Sharing out the kinetic energy in H₅⁴⁺ as a centred tetrahedron

Nucleus 1 (charge 1) is at the origin; nuclei 2–5 (charge 1) are 2 from the origin along (1,1,1), (1,−1,−1), (−1,1,−1) and (−1,−1,1). They are held fixed. An electron in ℝ³, at distances r₁, …, r₅ from them, has H = −½Δ − 1/r₁ − … − 1/r₅ in atomic units. How well do fragments of fewer than 5 nuclei bound its ground energy E from below?

Bounds are rounded outwards (lower ones down, upper ones up). Gaps, and the percentages of them closed, come from the printed bounds.

The point group Td makes the sites within {2–5} equivalent. The distances are
site | to 1 | to 2 | to 3 | to 4 | to 5
1 | 0 | 2 | 2 | 2 | 2
2 | 2 | 0 | 3.27 | 3.27 | 3.27

If H is an average of Hamiltonians with charges on fewer sites, E is at least the average of their ground energies, since H's ground state is a trial state for each of these fragments. If each fragment's weight is shared among its images under Td, it's enough to match the total charges 1 on {1} and 4 on {2–5}. Single atoms do best with charge 5 each and the weights 1/5 and 4/5, which gives E ≥ −12.5. For more sites, a search with linear programs picks weights, and charges in steps of 0.5. Pairs are certified in spheroidal coordinates, larger fragments by Birman–Schwinger.

With nearest-neighbour pairs:
−½Δ − 1/r₁ − 4/r₂ (sites 2 apart) ≥ −8.501, weight 1
Its images average to H, so E ≥ −8.501.

With all pairs:
−½Δ − 2.5/r₁ − 2.5/r₂ (sites 2 apart) ≥ −4.528, weight 2/5
−½Δ − 2.5/r₂ − 2.5/r₃ (sites 3.27 apart) ≥ −3.905, weight 3/5
The charges add up: (2/5)(2.5) = 1 on {1}; (2/5)(2.5) + (3/5)(5) = 4 on {2–5}. So E ≥ −(2/5)(4.528) − (3/5)(3.905) ≥ −4.155.

With triples:
−½Δ − 1.5/r₁ − 1.5/r₂ − 1.5/r₃ (sites 2, 2, 3.27 apart) ≥ −2.754, weight 2/9
−½Δ − 2/r₁ − 2/r₂ − 2/r₃ ≥ −4.123, weight 1/3
−½Δ − 1.5/r₂ − 1.5/r₃ − 1.5/r₄ (sites 3.27, 3.27, 3.27 apart) ≥ −2.178, weight 4/9
The charges add up: (2/9)(1.5) + (1/3)(2) = 1 on {1}; (2/9)(3) + (1/3)(4) + (4/9)(4.5) = 4 on {2–5}. So E ≥ −(2/9)(2.754) − (1/3)(4.123) − (4/9)(2.178) ≥ −2.955.

With quadruples:
−½Δ − 1/r₁ − 1/r₂ − 1/r₃ − 1/r₄ (sites 2, 2, 2, 3.27, 3.27, 3.27 apart) ≥ −2.027, weight 1/3
−½Δ − 1/r₁ − 1.5/r₂ − 1.5/r₃ − 1.5/r₄ ≥ −2.890, weight 2/3
The charges add up: (1/3)(1) + (2/3)(1) = 1 on {1}; (1/3)(3) + (2/3)(4.5) = 4 on {2–5}. So E ≥ −(1/3)(2.027) − (2/3)(2.890) ≥ −2.603.

All 5 nuclei together, with 20 Sturmian shells each, give −2.4769 ≤ E ≤ −2.4758 in 1.8 s. Gaps are measured from −2.4758.
fragments | site sets tried | lower | gap/(−E) | previous gap closed | added time
atoms | 2 | −12.5 | 405% | – | –
nearest-neighbour pairs | 1 | −8.501 | 243% | 40% | 0.2 s
all pairs | 2 | −4.155 | 68% | 72% | 90 ms
triples | 2 | −2.955 | 19% | 71% | 8.7 s
quadruples | 2 | −2.603 | 5.1% | 73% | 7.4 s

By weight, the chosen pairs are 2.76 apart, against 2.76 over all 10 pairs. Searching again without one pair and its equivalents takes −4.155 to −8.501 for {2,3} and −5.117 for {1,2}. The pair bound lets each fragment choose its own state, with these uncertified moments:
state | ⟨−½Δ⟩ | ⟨1/r⟩ at 1 | ⟨1/r⟩ at 2–5
{1,2}, charges 2.5, 2.5 | 2.76 | 1.46 | 1.46
{2,3}, charges 2.5, 2.5 | 3.05 | – | 1.39
all 5 | 0.67 | 1.10 | 0.511
On average they pay 2.93 of kinetic energy for 7.09 of attraction, where the real state pays 0.67 for 3.1.

The nuclei repel by at least 3.837, so the −4.155 from all pairs, unlike the atoms' bound, puts this geometry above −0.5, the energy of hydrogen and 4 distant bare nuclei.